Free energy of the Ising antiferromagnet on the edge-decorated diamond lattice with two types of bond

The infinite edge-decorated diamond lattice has sites A to F in each cell (x,y,z). With a bare letter meaning cell 0, the bonds of type 1 are the translates of A–B, B–C, B–D and B–E(−1,0,0); those of type 2 are the translates of A–F(0,0,−1), C–F(0,−1,0), D–F and E–F. Each site has a spin + or −, and δᵢⱼ is 1 for equal spins and 0 otherwise. The Boltzmann weight has a factor (1/4)^δᵢⱼ for each bond of type 1 and (4/5)^δᵢⱼ for each bond of type 2. Up to a shift of the energy's zero, that is H = −ΣJσᵢσⱼ with βJ₁ = −0.693 and βJ₂ = −0.112. Z sums these weights on a box of N sites with free boundaries. Bound p = lim (ln Z)/N, which is −βf per site.

Bounds are rounded outwards (lower ones down, upper ones up), and the gaps between them come from the printed numbers.

Give the states +, − independent probabilities (1/5, 4/5) on A, C, D and E; (23/24, 1/24) on B; (5/8, 3/8) on F. By Gibbs–Bogoliubov, p is at least any state's entropy plus its mean log weight, here 0.4727 + (3/20) ln(1/4) + (17/60) ln(4/5), so p ≥ 0.2015.

Order the sites by z, then y, then x, then letter, and write the weight as a product of one factor W per site, which depends on that site and on a few earlier ones, its shield. Summing over the last site turns its W into a number R(shield), and so on backwards, so each site multiplies Z by between min R and max R. Moving a positive factor from some sites in one W to their translates in another leaves p unchanged, and can make R more even. Each site is numbered 0, and its shield 1, 2, … is the first k of its list, but always includes those before the semicolon, with which it interacts.
A: F(0,0,−1); E(−1,0,0), F(0,−1,0), F(1,−1,0), F(0,1,−1), F(1,0,−1), F(−1,0,0), F(1,1,−1), F(2,−1,0), F(0,2,−1)
B: A, E(−1,0,0); F(0,−1,0), F(1,−1,0), F(0,1,−1), F(1,0,−1), F(−1,0,0), F(1,1,−1), F(2,−1,0), F(0,2,−1)
C: B, F(0,−1,0);
D: B; F(1,−1,0), F(0,1,−1), F(1,0,−1), F(−1,0,0), F(1,1,−1), F(2,−1,0), F(0,2,−1), F(−1,2,−1), F(0,−1,0)
E: F(1,−1,0), F(1,0,−1), D, F(0,1,−1), F(1,1,−1), F(2,−1,0), F(2,0,−1), F(−1,0,0), F(0,2,−1), F(−1,2,−1)
F: E, D; F(0,1,−1), F(−1,0,0), F(1,−1,0), F(0,2,−1), F(1,1,−1), F(−1,2,−1), F(0,−1,0), F(−1,1,−1)
Shield states are listed up to reversing all spins.

With nothing moved, only the sites that interact with site 0 matter.
A: W = (4/5)^δ₀₁, and R = 4/5 + 1 = 9/5 always.
B: W = (1/4)^(δ₀₁ + δ₀₂), so R(++) = 1/16 + 1 = 17/16, R(+−) = 2×1/4 = 1/2.
C: W = (1/4)^δ₀₁ · (4/5)^δ₀₂, so R(++) = 1/5 + 1 = 6/5, R(+−) = 1/4 + 4/5 = 21/20.
D: W = (1/4)^δ₀₁, and R = 1/4 + 1 = 5/4 always.
E: W = 1, and R = 2 always.
F: W = (4/5)^(δ₀₁ + δ₀₂), so R(++) = 16/25 + 1 = 41/25, R(+−) = 2×4/5 = 8/5.
Hence 9/5 × 1/2 × 21/20 × 5/4 × 2 × 8/5 ≤ e^(6p) ≤ 9/5 × 17/16 × 6/5 × 5/4 × 2 × 41/25, and 0.221 ≤ p ≤ 0.374.

At k = 2, move factors from 1,2 of A to 2,0 of E and 1,2 of B to 0,2 of A.
A: W = (4/5)^δ₀₁ · (13/12)^δ₁₂ · (15/7)^δ₀₂, so R(++) = 13/7 + 13/12 = 247/84, R(+−) = 4/5 + 15/7 = 103/35.
B: W = (1/4)^(δ₀₁ + δ₀₂) · (7/15)^δ₁₂, so R(++) = 7/240 + 7/15 = 119/240, R(+−) = 2×1/4 = 1/2.
C: W = (1/4)^δ₀₁ · (4/5)^δ₀₂, so R(++) = 1/5 + 1 = 6/5, R(+−) = 1/4 + 4/5 = 21/20.
D: W = (1/4)^δ₀₁, and R = 1/4 + 1 = 5/4 always.
E: W = (12/13)^δ₀₂, and R = 12/13 + 1 = 25/13 always.
F: W = (4/5)^(δ₀₁ + δ₀₂), so R(++) = 16/25 + 1 = 41/25, R(+−) = 2×4/5 = 8/5.
Hence 247/84 × 119/240 × 21/20 × 5/4 × 25/13 × 8/5 ≤ e^(6p) ≤ 103/35 × 1/2 × 6/5 × 5/4 × 25/13 × 41/25, and 0.295 ≤ p ≤ 0.324.

At k = 3, move factors from 1,2 of A to 2,0 of E; 2,3 of A to 0,1 of E; 1,2 of B to 0,2 of A; 1,3 of B to 0,3 of A; 2,3 of B to 0,1 of E; 1,2 of C to 0,3 of B and 1,2 of F to 0,3 of E.
A: W = (4/5)^δ₀₁ · (13/12)^δ₁₂ · (48/47)^δ₂₃ · (17/8)^δ₀₂ · (33/35)^δ₀₃, so R(+++) = 1.7734 + 1.1064 = 2.8798, R(++−) = 1.8417 + 1.0214 = 2.8631, R(+−+) = 0.7543 + 2.1250 = 2.8793, R(+−−) = 0.8170 + 2.0462 = 2.8632.
B: W = (1/4)^(δ₀₁ + δ₀₂) · (8/17)^δ₁₂ · (35/33)^(δ₁₃ + δ₂₃) · (8/7)^δ₀₃, so R(+++) = 0.03781 + 0.52936 = 0.56717, R(++−) = 0.02941 + 0.53782 = 0.56723, R(+−+) = R(+−−) = 0.30303 + 0.26515 = 0.56818.
C: W = (1/4)^δ₀₁ · (4/5)^δ₀₂ · (7/8)^δ₁₂, and R = 7/40 + 7/8 = 21/20 always.
D: W = (1/4)^δ₀₁, and R = 1/4 + 1 = 5/4 always.
E: W = (12/13)^δ₀₂ · (47/48)^δ₀₁ · (33/35)^δ₀₁ · (42/41)^δ₀₃, so R(+++) = 0.8730 + 1 = 1.8730, R(++−) = 0.8522 + 1.0244 = 1.8766, R(+−+) = 0.9457 + 0.9231 = 1.8688, R(+−−) = 0.9232 + 0.9456 = 1.8688.
F: W = (4/5)^(δ₀₁ + δ₀₂) · (41/42)^δ₁₂, so R(+++) = R(++−) = 0.6248 + 0.9762 = 1.6010, R(+−+) = R(+−−) = 2×0.8000 = 1.6000.
Hence, rounding outwards, 2.8630 × 0.56716 × 21/20 × 5/4 × 1.8688 × 1.6000 ≤ e^(6p) ≤ 2.8798 × 0.56819 × 21/20 × 5/4 × 1.8766 × 1.6010, and 0.3086 ≤ p ≤ 0.3108.

Next, arbitrary moved factors are optimized for each side separately, the lower one by a local search. The upper bound is then the Markov entropy decomposition, which replaces the entropy per site by that of a site given its shield. Gaps are relative to Δ = p − 0.1567, the gain over uniformly random states, which is 0.153 at the midpoint of the best bounds.
k | shield states | p ≥ | p ≤ | gap/Δ | time
0 | 9 | 0.252 | 0.374 | 80% | 0.2 s
1 | 9 | 0.252 | 0.374 | 80% | 0.2 s
2 | 12 | 0.297 | 0.323 | 17% | 0.3 s
3 | 22 | 0.30941 | 0.30975 | 0.22% | 0.2 s
4 | 42 | 0.30947 | 0.30968 | 0.14% | 0.3 s
6 | 162 | 0.309538 | 0.309610 | 0.047% | 0.5 s
8 | 642 | 0.3095669 | 0.3095760 | 0.0059% | 2 s
10 | 2,562 | 0.3095698 | 0.3095726 | 0.0018% | 39 s

The Bethe approximation, 0.3095711, is not excluded by the bounds. At k = 6, the upper bound is 0.374 with nothing moved, no better with one-site factors, 0.309612 with pairs, no better with triples and 0.309610 with four-site factors, as with all factors.

The local distribution that attains the k = 10 upper bound has, uncertified, ⟨δᵢⱼ⟩ = 0.200 on type 1 and ⟨δᵢⱼ⟩ = 0.444 on type 2, against 0.225 and 0.425 in the product state. With the weight (4/5)^(δᵢⱼ) changed to w^(δᵢⱼ), the bounds on p are these.
w | product state ≥ | k = 6 ≥ | k = 6 ≤
1/2 | 0.100 | 0.1869 | 0.1897
2/3 | 0.154 | 0.25805 | 0.25854
3/4 | 0.183 | 0.29071 | 0.29088
4/5 | 0.201 | 0.309538 | 0.309610
5/6 | 0.213 | 0.321786 | 0.321825
7/8 | 0.228 | 0.336778 | 0.336794